Delsarte–Yudin bounds for 65 particles on the sphere S² with the long-range repulsion −√r

N = 65 classical particles lie on the unit sphere in ℝ³, and r is the chord between two. The energy E sums −√r over all 2080 pairs, and E₀ is its minimum.

Bounds are rounded outwards (lower ones down, upper ones up). Gaps come from the printed bounds, and shares of the gap are rounded so that they add up.

With t = x·y = 1 − r²/2, a pair has f(t) = −(2 − 2t)^(1/4). The zonal polynomials of S² are P₁ = t, P₂ = (3t² − 1)/2, P₃ = (5t³ − 3t)/2, P₄ = (35t⁴ − 30t² + 3)/8, P₅ = (63t⁵ − 70t³ + 15t)/8, P₆ = (231t⁶ − 315t⁴ + 105t² − 5)/16, P₇ = (429t⁷ − 693t⁵ + 315t³ − 35t)/16, … By the addition theorem, each structure factor S_k = 1 + (2/65) Σ_pairs P_k(t) is a sum of squares. For h = Σ c_k P_k,
E = 2112.5 c₀ − 32.5 h(1) + Σ_pairs (f − h) + 32.5 Σ_(k≥1) c_k S_k,
so E₀ ≥ 2112.5 c₀ − 32.5 h(1) if h ≤ f and c₁, c₂, … ≥ 0.

Where should h touch f? The uniform moments are ⟨t^j⟩ = 0, 1/3, 0, 1/5, 0, 1/7, 0, 1/9, 0, … If S₁ to S_m vanished, a particle's 64 partners would have Σ t^j = 65⟨t^j⟩ − 1 = −1, 62/3, −1, 12, −1, 58/7, −1, 56/9, −1, … up to j = m. Rule m, the Gauss or Radau quadrature for these sums, puts w partners at each root t of a polynomial. As f's derivatives are nonnegative, its Hermite interpolant there is an h ≤ f. Each has c_k ≥ 0, and proves E₀ ≥ 32.5 Σ w f. The last column is the rule's own 1 + Σ w P_(m+1)(t), which no real configuration can make negative. The table skips some m, and its entries are calculated from the unrounded t and w.
m | polynomial | t (w) | f(t) | lower bound | S_(m+1)
1 | 64t + 1 | −0.016 (64) | −1.194 | −2484 | −31
2 | (t + 1)(189t − 59) | −1 (15.99), 0.312 (48.01) | −1.414, −1.083 | −2424.8 | −34
3 | 183t² + 6t − 59 | −0.584 (31.96), 0.552 (32.04) | −1.334, −0.9731 | −2399.2 | −23
4 | (t + 1)(295t² − 106t − 59) | −1 (7.1), −0.302 (32.73), 0.662 (24.17) | −1.414, −1.270, −0.9070 | −2390.2 | −25
6 | (t + 1)(371t³ − 135t² − 159t + 27) | −1 (3.98), −0.584 (20.95), 0.158 (24.76), 0.790 (14.31) | −1.414, −1.334, −1.139, −0.8052 | −2382.46 | −19
7 | 343t⁴ + 28t³ − 282t² − 12t + 27 | −0.864 (11.06), −0.354 (20.74), 0.311 (20.78), 0.826 (11.43) | −1.390, −1.283, −1.083, −0.7685 | −2380.93 | −15
10 | (t + 1)(1617t⁵ − 483t⁴ − 1470t³ + 322t² + 245t − 23) | −1 (1.75), −0.809 (10.04), −0.411 (15.26), 0.088 (16.43), 0.556 (13.31), 0.876 (7.2) | −1.414, −1.379, −1.296, −1.162, −0.9710, −0.7061 | −2379.400 | −12
13 | degree 7 | −0.954 (3.77), −0.768 (8.2), −0.463 (11.36), −0.087 (12.75), 0.302 (12.19), 0.644 (9.79), 0.889 (5.94) | −1.406, −1.371, −1.308, −1.214, −1.087, −0.9186, −0.6863 | −2379.1761 | −0.92
14 | degree 8 | −1 (0.51), −0.933 (4.04), …, 0.306 (12.05), 0.645 (9.73), 0.889 (5.93) | −1.414, −1.402, …, −1.086, −0.9179, −0.6861 | −2379.1750 | 12
At m = 15, the rule has a root outside (−1, 1). Rule 14 has S₁₆ = 7.3, S₁₇ = −8.4, S₁₈ = 1.6, S₁₉ = −1.0, S₂₀ = 0.73.

For an explicit h of degree 6, round the nodes to −1, −0.6, −0.6, 0.2, 0.2, 0.8, 0.8 (doubled where h is tangent). Calculated unrounded and shown to 5 decimals, f's divided differences are
order 0: −1.41421, −1.33748, −1.33748, −1.12468, −1.12468, −0.79527, −0.79527
order 1: 0.19183, 0.20898, 0.266, 0.35146, 0.54902, 0.99409
order 2: 0.04287, 0.07127, 0.10683, 0.32926, 0.74178
order 3: 0.02366, 0.04445, 0.15888, 0.68753
order 4: 0.01732, 0.08173, 0.37761
order 5: 0.03578, 0.21134
order 6: 0.09753
h = −1.41421 + 0.19183(t + 1) + 0.04287(t + 1)(t + 0.6) + 0.02366(t + 1)(t + 0.6)² + 0.01732(t + 1)(t + 0.6)²(t − 0.2) + 0.03578(t + 1)(t + 0.6)²(t − 0.2)² + 0.09753(t + 1)(t + 0.6)²(t − 0.2)²(t − 0.8)
= −1.18999 + 0.30303t + 0.11381t² + 0.01073t³ + 0.01151t⁴ + 0.13332t⁵ + 0.09753t⁶
= −1.13582 + 0.3666 P₁ + 0.1289 P₂ + 0.06354 P₃ + 0.03303 P₄ + 0.01693 P₅ + 0.00676 P₆.
Here f − h = (t + 1)(t + 0.6)²(t − 0.2)²(t − 0.8)² f⁽⁷⁾(ξ)/5040 ≥ 0, h(1) = −0.5201 and E₀ ≥ −2382.6.

Rule 14 violates S₁₇ ≥ 0. Linear programs go further, with h ≤ f proved in interval arithmetic.
degree | k > 14 held at S_k ≈ 0 | nearest shells t (w) with w ≥ 0.01, uncertified | lower bound | next S_k ≤ −0.002 (k ≤ 38) | seconds
17 | 17 | 0.313 (11.72), 0.646 (9.65), 0.889 (5.92) | −2379.1738 | S₁₈ = −3.9 | 0.09
18 | 17, 18 | 0.319 (11.28), 0.647 (9.58), 0.889 (5.91) | −2379.1733 | S₁₉ = −6.2 | 0.1
19 | 17, 18, 19 | 0.365 (7.93), 0.652 (9.23), 0.89 (5.87) | −2379.1703 | S₂₀ = −3.7 | 0.1
20 | 17, 18, 19, 20 | 0.412 (5.06), 0.655 (8.98), 0.89 (5.86) | −2379.1696 | S₂₁ = −5.7 | 0.1
38 | 17, 18, 19, 20, 21, 22, 23, 24, 25, 28, 33, 34, 35, 36, 37, 38 | 0.588 (5.22), 0.686 (5.19), 0.891 (5.76) | −2379.1645 | – | 0.2

The best of 1000 numerical descents has, numerically, the point group C2, 33 kinds of site and the Delaunay coordinations 5 (×14), 6 (×49), 7 (×2), with t from −0.995 to 0.910. Its verified energy gives −2379.1645 ≤ E₀ ≤ −2379.1355. Random positions average −2353.25, so the correlation energy (the amount that the upper bound saves) is 25.89. Relative to the correlation energy, the gap is 405% at degree 1, 176% at 2, 77% at 3, 43% at 4, 13% at 6, 6.9% at 7, 1.0% at 10, 0.16% at 13, 0.15% at 14, 0.15% at 17, 0.15% at 18, 0.13% at 19, 0.13% at 20 and 0.11% at 38.

Of the remaining gap of 0.0290, Σ (f − h) supplies 48.1% (all shares are uncertified, and from unrounded values). Here the trial's pairs are assigned to the relaxed optimum's nearest shell in t, for the first 7 of 15:
r | partners, relaxed | partners, trial | share of gap
0.468 | 5.76 | 5.94 | 35.5%
0.793 | 5.19 | 5.02 | 2.3%
0.907 | 5.22 | 4.95 | 0.1%
1.037 | 0.14 | 1.35 | under 0.1%
1.169 | 8.92 | 7.57 | under 0.1%
1.296 | 3.97 | 4.55 | under 0.1%
1.414 | 1.75 | 2.49 | under 0.1%
The S_k supply 51.9%, with 24.9% from those that the next table leaves out. Forbidding P_k at degree 38 adds the last column to the relative gap. A 0 means zero within the solvers' tolerance.
k | c_k | relaxed S_k | trial S_k | share of gap | loss
1 | 0.373 | 0 | 1.2×10⁻¹¹ | under 0.1% | 1600%
2 | 0.139 | 0 | 2.9×10⁻⁶ | under 0.1% | 335%
8 | 0.00811 | 0 | 0.0055 | 5.0% | 5.3%
10 | 0.00279 | 0 | 0.030 | 9.4% | 1.5%
12 | 0.000606 | 0 | 0.046 | 3.1% | 0.30%
13 | 0.000209 | 0 | 0.27 | 6.4% | 0.073%
14 | 0 | 2.5 | 4.2 | 0% | 0
15 | 0 | 9.5 | 5.9 | 0% | 0
16 | 0 | 0.69 | 1.2 | 0% | 0
17 | 7.63×10⁻⁵ | 0 | 0.36 | 3.1% | 0.022%

No slack term can exceed the gap, so a ground state has every r ≥ 0.22 (by interval bounds on the last f − h; the trial's least is 0.424) and S₁ ≤ 0.0290/(32.5c₁) ≤ 0.0024, or |Σx| ≤ 0.40.